A self-gravitating Bose mixture of 2 + 8 particles with masses 1 and 2

In the 3D continuum (ħ = 1), 2 bosons A of mass 1 and 8 bosons B of mass 2 attract through −g/r, with g = 1 for AA, 4 for BB and 2 for AB. Bound the lowest energy E at zero total momentum.

Final and intermediate bounds are rounded outwards (lower ones down, upper ones up). Gaps come from the printed bounds.

1. Sharing the kinetic energy. Give like pairs k = (pᵢ − pⱼ)/2, and unlike ones, with i in A, k = xpᵢ − ypⱼ, where x + y = 1. Each k is conjugate to its pair's separation, so if the kinetic energy is Σ ak², H is a sum of hydrogen atoms, each at least −g²/(4a). Let S and S′ be each species' sum of p², and ±Q its total momentum. Then Σ k² is (2S − Q²)/4 over AA, (8S′ − Q²)/4 over BB, and 8x²S + 2y²S′ + 2xyQ² over AB. Matching the kinetic energy fixes the three a. The best x below comes from a scan.
x = 1/2: 0.28(2S − Q²)/4 + 0.08(8S′ − Q²)/4 + 0.18(2S + S′/2 + Q²/2) = S/2 + S′/4,
so E ≥ −(1²/0.28 + 28·4²/0.08 + 16·2²/0.18)/4 ≥ −1490.
x = 2/3: (1/9)(2S − Q²)/4 + (1/9)(8S′ − Q²)/4 + (1/8)(32S/9 + 2S′/9 + 4Q²/9) = S/2 + S′/4,
so E ≥ −(1²/(1/9) + 28·4²/(1/9) + 16·2²/(1/8))/4 = −4553/4 ≥ −1139.
x = 3/4: (7/169)(2S − Q²)/4 + (20/169)(8S′ − Q²)/4 + (18/169)(9S/2 + S′/8 + 3Q²/8) = S/2 + S′/4,
so E ≥ −(1²/(7/169) + 28·4²/(20/169) + 16·2²/(18/169))/4 ≥ −1103.

2. Local energy. For ψ > 0, E is at least the least Hψ/ψ (Barta). Take a product of e^(−cr) over pairs, with c = μg and μ the reduced mass. Every 1/r cancels, each pair leaves −c²/(2μ), and each angle leaves −w cos θ, with w the product of the corner's two c over its mass. Maximize each triangle's three angles together. With unit vectors eᵢ along the opposite sides, taken round the triangle, Σ wᵢ cos θᵢ = w₁w₂w₃(Σ 1/wᵢ² − |Σ eᵢ/wᵢ|²)/2. Drop the square, unless one 1/w outweighs the other two: then the maximum is on a line, the two larger w less the smallest. Here c = 1/2 for AA, 4 for BB and 4/3 for AB, and the pairs leave −1/4 − 28·8 − 16·(4/3) = −2947/12.
Eight triangles AAB: w = 2/3, 2/3, 8/9 give at most ((8/9)·(2/3)/(2/3) + (8/9)·(2/3)/(2/3) + (2/3)·(2/3)/(8/9))/2 ≤ 1.139
56 triangles ABB: w = 16/9, 8/3, 8/3 give at most ((8/3)·(8/3)/(16/9) + (8/3)·(16/9)/(8/3) + (8/3)·(16/9)/(8/3))/2 ≤ 3.778
56 triangles BBB: w = 8, 8, 8 give at most 3·8/2 = 12
So E ≥ −2947/12 − 8·1.139 − 56·3.778 − 56·12 ≥ −1139.

3. Product states. Any state bounds E from above, by −V²/(4T) after the best dilation, where V is its attraction and T its kinetic energy less the centre of mass's. N particles of mass m add N(1/m − 1/18)⟨p²⟩/2 to T. Clouds from e^(−ar) and e^(−br) have ⟨1/r₁₂⟩ = ab(a² + 3ab + b²)/(a + b)³, which is 5a/8 at a = b. For e^(−ar²/2) and e^(−br²/2) it's 2√(ab/(π(a + b))). T is 17/18 of an A's ⟨p²⟩ plus 16/9 of a B's.
With A in e^(−r) and B in e^(−2r), T = 17/18 + (16/9)·4 = 145/18 and V = 5·1/8 + 112·5·2/8 + 32·2·(1² + 3·2 + 2²)/3³ ≥ 166.69. So E ≤ −166.69²/(4·(145/18)) ≤ −862.
With A in e^(−r²) and B in e^(−7r²/2), T = 1.5·((17/18)·2 + (16/9)·7) = 43/2 and V = (2/√π)(√1 + 112·√(7/2) + 32·√(14/9)) ≥ 282.59. So E ≤ −282.59²/(4·(43/2)) ≤ −928.

Result: −1103 ≤ E ≤ −928. Relative to the trial state's total binding, 928, the gaps are 60.6% (shared kinetic energy at x = 1/2), 22.7% (shared kinetic energy at x = 2/3), 18.9% (shared kinetic energy at x = 3/4) and 22.7% (local energy). Alone, each species' energy is at least −N²(N − 1)mg²/16 (Hall–Post), or −1/4 − 896 in all, so mixing gains at least 31.

Second case. 2 bosons A of mass 1 and 8 bosons B of mass 2 attract through −g/r, with g = 1 for AA, 1 for BB and 1 for AB.

1. Sharing the kinetic energy.
x = 1/2: 0.28(2S − Q²)/4 + 0.08(8S′ − Q²)/4 + 0.18(2S + S′/2 + Q²/2) = S/2 + S′/4,
so E ≥ −(1²/0.28 + 28·1²/0.08 + 16·1²/0.18)/4 = −27875/252 ≥ −110.7.
x = 2/3: (1/9)(2S − Q²)/4 + (1/9)(8S′ − Q²)/4 + (1/8)(32S/9 + 2S′/9 + 4Q²/9) = S/2 + S′/4,
so E ≥ −(1²/(1/9) + 28·1²/(1/9) + 16·1²/(1/8))/4 = −389/4 ≥ −97.3.

2. Local energy. Here c = 1/2 for AA, 1 for BB and 2/3 for AB, and the pairs leave −1/4 − 28·(1/2) − 16·(1/3) = −235/12.
Eight triangles AAB: w = 1/3, 1/3, 2/9 give at most ((1/3)·(1/3)/(2/9) + (1/3)·(2/9)/(1/3) + (1/3)·(2/9)/(1/3))/2 ≤ 0.4723
56 triangles ABB: w = 4/9, 1/3, 1/3 give at most ((4/9)·(1/3)/(1/3) + (4/9)·(1/3)/(1/3) + (1/3)·(1/3)/(4/9))/2 ≤ 0.5695
56 triangles BBB: w = 1/2, 1/2, 1/2 give at most 3·(1/2)/2 = 0.75
So E ≥ −235/12 − 8·0.4723 − 56·0.5695 − 56·0.75 ≥ −97.3.

3. Product states. T is 17/18 of an A's ⟨p²⟩ plus 16/9 of a B's.
With A in e^(−5r) and B in e^(−7r), T = (17/18)·25 + (16/9)·49 = 1993/18 and V = 5·5/8 + 28·5·7/8 + 16·5·7·(5² + 3·5·7 + 7²)/12³ ≥ 183.63. So E ≤ −183.63²/(4·(1993/18)) ≤ −76.1.
With A in e^(−5r²/2) and B in e^(−9r²/2), T = 1.5·((17/18)·5 + (16/9)·9) = 373/12 and V = (2/√π)(√(5/2) + 28·√(9/2) + 16·√(45/14)) ≥ 101.17. So E ≤ −101.17²/(4·(373/12)) ≤ −82.3.

Result: −97.3 ≤ E ≤ −82.3. Relative to the trial state's total binding, 82.3, the gaps are 34.5% (shared kinetic energy at x = 1/2), 18.2% (shared kinetic energy at x = 2/3) and 18.2% (local energy). Alone, each species' energy is at least −N²(N − 1)mg²/16 (Hall–Post), or −1/4 − 56 in all, so mixing gains at least 26.0.

Third case. 2 bosons A of mass 1 and 8 bosons B of mass 2 attract through −g/r, with g = 2 for AA, 1 for BB and 1 for AB.

1. Sharing the kinetic energy.
x = 1/2: 0.28(2S − Q²)/4 + 0.08(8S′ − Q²)/4 + 0.18(2S + S′/2 + Q²/2) = S/2 + S′/4,
so E ≥ −(2²/0.28 + 28·1²/0.08 + 16·1²/0.18)/4 = −14275/126 ≥ −113.3.
x = 2/3: (1/9)(2S − Q²)/4 + (1/9)(8S′ − Q²)/4 + (1/8)(32S/9 + 2S′/9 + 4Q²/9) = S/2 + S′/4,
so E ≥ −(2²/(1/9) + 28·1²/(1/9) + 16·1²/(1/8))/4 = −104.
x = 0.6: (17/98)(2S − Q²)/4 + (5/49)(8S′ − Q²)/4 + (225/1568)(2.88S + 0.32S′ + 0.48Q²) = S/2 + S′/4,
so E ≥ −(2²/(17/98) + 28·1²/(5/49) + 16·1²/(225/1568))/4 ≥ −102.3.

2. Local energy. Here c = 1 for AA, 1 for BB and 2/3 for AB, and the pairs leave −1 − 28·(1/2) − 16·(1/3) = −61/3.
Eight triangles AAB: w = 2/3, 2/3, 2/9 give at most 2/3 + 2/3 − 2/9 ≤ 1.112
56 triangles ABB: w = 4/9, 1/3, 1/3 give at most ((4/9)·(1/3)/(1/3) + (4/9)·(1/3)/(1/3) + (1/3)·(1/3)/(4/9))/2 ≤ 0.5695
56 triangles BBB: w = 1/2, 1/2, 1/2 give at most 3·(1/2)/2 = 0.75
So E ≥ −61/3 − 8·1.112 − 56·0.5695 − 56·0.75 = −77341/750 ≥ −103.2.

3. Product states. T is 17/18 of an A's ⟨p²⟩ plus 16/9 of a B's.
With A in e^(−3r) and B in e^(−4r), T = (17/18)·9 + (16/9)·16 = 665/18 and V = 2·5·3/8 + 28·5·4/8 + 16·3·4·(3² + 3·3·4 + 4²)/7³ ≥ 107.89. So E ≤ −107.89²/(4·(665/18)) ≤ −78.7.
With A in e^(−3r²/2) and B in e^(−5r²/2), T = 1.5·((17/18)·3 + (16/9)·5) = 211/12 and V = (2/√π)(2·√(3/2) + 28·√(5/2) + 16·√(15/8)) ≥ 77.440. So E ≤ −77.440²/(4·(211/12)) ≤ −85.2.

Result: −102.3 ≤ E ≤ −85.2. Relative to the trial state's total binding, 85.2, the gaps are 33.0% (shared kinetic energy at x = 1/2), 22.1% (shared kinetic energy at x = 2/3), 20.1% (shared kinetic energy at x = 0.6) and 21.1% (local energy). Alone, each species' energy is at least −N²(N − 1)mg²/16 (Hall–Post), or −1 − 56 in all, so mixing gains at least 28.2.